The spectral gap from a supersymmetric partner

(a) On the line let W = x³/4 + 2x + 1 and H₋ = −d²/dx² + W² − W′. Bound the gap Δ above its ground state.
(b) As in (a), with W = 3x³/2 + 2x + 1.
(c) As in (a), with W = 2x³ + 2x + 1.

Bounds are rounded outwards (lower ones down, upper ones up). Percentages come from the rounded numbers as printed.

(a) With Q = d/dx + W, H₋ = Q†Q annihilates the normalizable exp(−∫W). QQ† has the same spectrum without that zero, so Δ is the lowest level of H = QQ† = −d²/dx² + V, with V = W² + W′. Here V = x⁶/16 + x⁴ + x³/2 + 19x²/4 + 4x + 3.

As H = H₋ + 2W′ and
  2W′ − 4 = 3x²/2 ≥ 0
the Bakry–Émery bound is Δ ≥ 4.

For real w(x), integrating ‖ψ′ + wψ‖² by parts gives H = A†A + U, with A = d/dx + w and U = V + w′ − w². As A†A ≥ 0, Δ ≥ inf U, and a number lies under U if the difference can be written with no negative term.

With w = bx + a, U = x⁶/16 + x⁴ + x³/2 + (19/4 − b²)x² + (4 − 2ab)x − a² + b + 3, and inf U is largest near a = 0.902 and b = 2.30. For w = 93x/40 + 9/10,
  w′ = 93/40 and w² = 8649x²/1600 + 837x/200 + 81/100
  U = x⁶/16 + x⁴ + x³/2 − 1049x²/1600 − 37x/200 + 903/200
  U − 2239/512 = (x − 1/2)²[(x + 3/4)²[(1/16)(x − 1/4)² + 103/128] + (1/4)(x + 43/64)² + 51/409600] + 59x²/1280 ≥ 0
so Δ ≥ 2239/512 > 4.3730.

No orthogonality is needed for an upper bound on the partner. Take ψ = φ = e^(−5(x + 1/3)²/4), so that ψ′/φ = −5x/2 − 5/6. Averaging over the normalized φ², x is Gaussian with mean −1/3 and variance 1/5, so ⟨x⟩ = −1/3, ⟨x²⟩ = 14/45, ⟨x³⟩ = −32/135, ⟨x⁴⟩ = 538/2025 and ⟨x⁶⟩ = 6532/18225. Then
  kinetic = ⟨25x²/4 + 25x/6 + 25/36⟩ = 35/18 − 25/18 + 25/36 = 5/4
  potential = ⟨x⁶/16 + x⁴ + x³/2 + 19x²/4 + 4x + 3⟩ = 1633/72900 + 538/2025 − 16/135 + 133/90 − 4/3 + 3 = 241591/72900
and Δ ≤ 5/4 + 241591/72900 = 83179/18225 < 4.5641.

So 4.3730 ≤ Δ ≤ 4.5641, a gap of 4.2% of Δ itself. Numerically (uncertified) Δ ≈ 4.55510. On the same scale the lower bounds 4.0000 and 4.3730 miss it by 12% and 4.0%, and the upper by 0.20%.

(b) Here V = 9x⁶/4 + 6x⁴ + 3x³ + 17x²/2 + 4x + 3.

As H = H₋ + 2W′ and
  2W′ − 4 = 9x² ≥ 0
the Bakry–Émery bound is Δ ≥ 4.

With w = bx + a, U = 9x⁶/4 + 6x⁴ + 3x³ + (17/2 − b²)x² + (4 − 2ab)x − a² + b + 3, and inf U is largest near a = 0.698 and b = 3.21. For w = 13x/4 + 7/10,
  w′ = 13/4 and w² = 169x²/16 + 91x/20 + 49/100
  U = 9x⁶/4 + 6x⁴ + 3x³ − 33x²/16 − 11x/20 + 144/25
  U − 11/2 = (x − 1/3)²[(9/4)x²(x + 1/3)² + (13/2)(x + 22/39)² + 41/9984] + (1/256)(x + 97/45)² + 5/432 ≥ 0
so Δ ≥ 11/2 = 5.5.

Take ψ = φ = e^(−2(x + 1/6)²), so that ψ′/φ = −4x − 2/3. Averaging over the normalized φ², x is Gaussian with mean −1/6 and variance 1/8, so ⟨x⟩ = −1/6, ⟨x²⟩ = 11/72, ⟨x³⟩ = −29/432, ⟨x⁴⟩ = 355/5184 and ⟨x⁶⟩ = 18773/373248. Then
  kinetic = ⟨16x² + 16x/3 + 4/9⟩ = 22/9 − 8/9 + 4/9 = 2
  potential = ⟨9x⁶/4 + 6x⁴ + 3x³ + 17x²/2 + 4x + 3⟩ = 18773/165888 + 355/864 − 29/144 + 187/144 − 2/3 + 3 = 656021/165888
and Δ ≤ 2 + 656021/165888 < 5.955.

So 5.500 ≤ Δ ≤ 5.955, a gap of 7.7% of Δ itself. Numerically (uncertified) Δ ≈ 5.9246. On the same scale the lower bounds 4.000 and 5.500 miss it by 32% and 7.2%, and the upper by 0.51%.

(c) Here V = 4x⁶ + 8x⁴ + 4x³ + 10x² + 4x + 3.

As H = H₋ + 2W′ and
  2W′ − 4 = 12x² ≥ 0
the Bakry–Émery bound is Δ ≥ 4.

With w = ax, U = 4x⁶ + 8x⁴ + 4x³ + (10 − a²)x² + 4x + a + 3, and inf U is largest near a = 2.54. For w = 2x,
  w′ = 2 and w² = 4x²
  U = 4x⁶ + 8x⁴ + 4x³ + 6x² + 4x + 5
  U − 21/5 = 4x⁶ + 8x⁴ + 4x³ + 6x² + 4x + 4/5 = 5(x + 2/5)² + 4x²(x + 1/2)² + 4x⁶ + 4x⁴ ≥ 0
so Δ ≥ 21/5 = 4.2.

With w = bx + a, U = 4x⁶ + 8x⁴ + 4x³ + (10 − b²)x² + (4 − 2ab)x − a² + b + 3, and inf U is largest near a = 0.656 and b = 3.49. For w = 7x/2 + 2/3,
  w′ = 7/2 and w² = 49x²/4 + 14x/3 + 4/9
  U = 4x⁶ + 8x⁴ + 4x³ − 9x²/4 − 2x/3 + 109/18
  U − 29/5 = 4x⁶ + 8x⁴ + 4x³ − 9x²/4 − 2x/3 + 23/90 = (x + 1/2)²[4x²(x − 1/2)² + 10(x − 3/10)² + 7/320] + (5/64)(x − 17/30)² ≥ 0
so Δ ≥ 29/5 = 5.8.

With w = kx³ + bx + a, U = (4 − k²)x⁶ + (8 − 2bk)x⁴ + (4 − 2ak)x³ + (−b² + 3k + 10)x² + (4 − 2ab)x − a² + b + 3, and inf U is largest near a = 0.597, b = 3.54 and k = 1.17. For w = 11x³/10 + 71x/20 + 3/5,
  w′ = 33x²/10 + 71/20 and w² = 121x⁶/100 + 781x⁴/100 + 33x³/25 + 5041x²/400 + 213x/50 + 9/25
  U = 279x⁶/100 + 19x⁴/100 + 67x³/25 + 279x²/400 − 13x/50 + 619/100
  U − 3319/540 = (x + 2/3)²[(279/100)x²(x − 2/3)² + (267/100)(x − 44/267)² + 1379/53400] + 5x²/144 ≥ 0
so Δ ≥ 3319/540 > 6.146.

Take ψ = φ = e^(−9(x + 1/6)²/4), so that ψ′/φ = −9x/2 − 3/4. Averaging over the normalized φ², x is Gaussian with mean −1/6 and variance 1/9, so ⟨x⟩ = −1/6, ⟨x²⟩ = 5/36, ⟨x³⟩ = −13/216, ⟨x⁴⟩ = 73/1296 and ⟨x⁶⟩ = 1741/46656. Then
  kinetic = ⟨81x²/4 + 27x/4 + 9/16⟩ = 45/16 − 9/8 + 9/16 = 9/4
  potential = ⟨4x⁶ + 8x⁴ + 4x³ + 10x² + 4x + 3⟩ = 1741/11664 + 73/162 − 13/54 + 25/18 − 2/3 + 3 = 47605/11664
and Δ ≤ 9/4 + 47605/11664 = 73849/11664 < 6.332.

So 6.146 ≤ Δ ≤ 6.332, a gap of 3.0% of Δ itself. Numerically (uncertified) Δ ≈ 6.2907. On the same scale the lower bounds 4.000, 4.200, 5.800 and 6.146 miss it by 36%, 33%, 7.8% and 2.3%, and the upper by 0.66%.